E⊗e Jahn–Teller model with split frequencies: lowest level of a sector

A doublet (σz = ±1, σ₊ = σ₋† = |↑⟩⟨↓|) couples to the two circular components a and b of an untruncated vibration. In units of a's quantum,
H = a†a + 0.75b†b + 0.2(aσ₊ + a†σ₋) + 0.2(b†σ₊ + bσ₋).
Enclose the lowest energy E among the states that H connects to |0,1,↓⟩ (no quanta in a, one in b).

Bounds are rounded outwards (lower ones down, upper ones up). Gaps, misses and percentage errors come from the printed numbers.

aσ₊ annihilates |0,1,↓⟩, and b†σ₊ and a†σ₋ alternately generate |0,1,↓⟩, |0,2,↑⟩, |1,2,↓⟩, |1,3,↑⟩, |2,3,↓⟩, …. In this chain d(n) = ⟨n|H|n⟩ and β(n) = ⟨n−1|H|n⟩², counting sites from 0.
|j,j+1,↓⟩: d(2j) = 1.75j + 0.75, β(2j) = 0.04j.
|j,j+2,↑⟩: d(2j+1) = j + 0.75(j+2) = 1.75j + 1.5, β(2j+1) = 0.04(j+2).
Thus d = 0.75, 1.5, 2.5, 3.25, 4.25, 5, 6, 6.75, … and β = 0, 0.08, 0.04, 0.12, 0.08, 0.16, 0.12, 0.2, ….

For any weight q > 0, a link can lower the energy by at most qψ(n)² + (β/q)ψ(n−1)², by a completed square. So H ≥ diag R, with R(n) = d(n) − q(n) − β(n+1)/q(n+1) and q(0) = 0. The weights q(2j) = j and q(2j+1) = 0.4(j+2) give
R(2j) = 1.75j + 0.75 − j − 0.1 = 0.75j + 0.65,
R(2j+1) = 1.75j + 1.5 − 0.4(j+2) − 0.04 = 1.35j + 0.66.
So R = 0.65, 0.66, 1.4, 2.01, 2.15, … and E ≥ R(0) = 0.65.

Now keep sites 0 to 3 exact. For the tail, q(2j) = 1.6j and q(2j+1) = 0.8(j+2) give
R(2j) = 1.75j + 0.75 − 1.6j − 0.05 = 0.15j + 0.7,
R(2j+1) = 1.75j + 1.5 − 0.8(j+2) − 0.025 = 0.95j − 0.125.
Beyond site 3, R(n) ≥ R(4) = 1 ≥ x = 0.6529, so there the pivots of H − x, eliminated inwards by p(n) = d(n) − x − β(n+1)/p(n+1), are at least q(n). From q(4) = 3.2, rounding down:
p(3): 2.5971 − 0.08/3.2 → 2.5721
p(2): 1.8471 − 0.12/2.5721 → 1.8004
p(1): 0.8471 − 0.04/1.8004 → 0.8248
p(0): 0.0971 − 0.08/0.8248 → 0.0001
All are positive, so E ≥ 0.6529. The state ψ = (50, −17, 2) has Σψ² = 2793 and Σdψ² = 1875 + 433.5 + 10 = 2318.5, and the links subtract 2(850√0.08 + 34√0.04) ≥ 494.43, so ⟨H⟩ ≤ (2318.5 − 494.43)/2793 ≤ 0.6531.

The coupling lowers the level by S = d(0) − E ≈ 0.0970. Each row is a separate certificate, whose pivots keep more digits than the worked ones.
last site kept | lower (pivots) | upper (chain cut there) | gap/S | time
1 | 0.6527 | 0.6553 | 0.027 | 3 ms
2 | 0.652999 | 0.653064 | 6.7e-4 | 4 ms
3 | 0.65300417 | 0.65300476 | 6.1e-6 | 3 ms
4 | 0.6530042351 | 0.6530042425 | 7.6e-8 | 4 ms

The bound 0.65 misses by 3.1% of S, of which 68% is ⟨R⟩ − R(0) and 32% the dropped squares. Uncertified, ⟨a†a⟩ ≈ 0.00132, ⟨b†b⟩ ≈ 1.11 and ⟨σz⟩ ≈ −0.790.

Second-order perturbation theory about site 0 gives 0.75 − 0.08/0.75 ≈ 0.6433, which is too low by 10% of S. Fourth order adds (0.08/0.75²)(0.08/0.75 − 0.04/1.75) ≈ 0.0119, and the sum, 0.6552, is too high by 2.3% of S.

With the couplings scaled by λ, new round weights, and the miss and S taken from each row's upper bound:
λ | bound from the least R | E | its miss/S
0.25 | 0.74000 | [0.74337, 0.74338] | 51%
0.5 | 0.71875 | [0.72403, 0.72404] | 20%
1.5 | 0.5250 | [0.5502, 0.5503] | 13%
2 | 0.4000 | [0.4265, 0.4266] | 8.2%
3 | 0.0750 | [0.1396, 0.1397] | 11%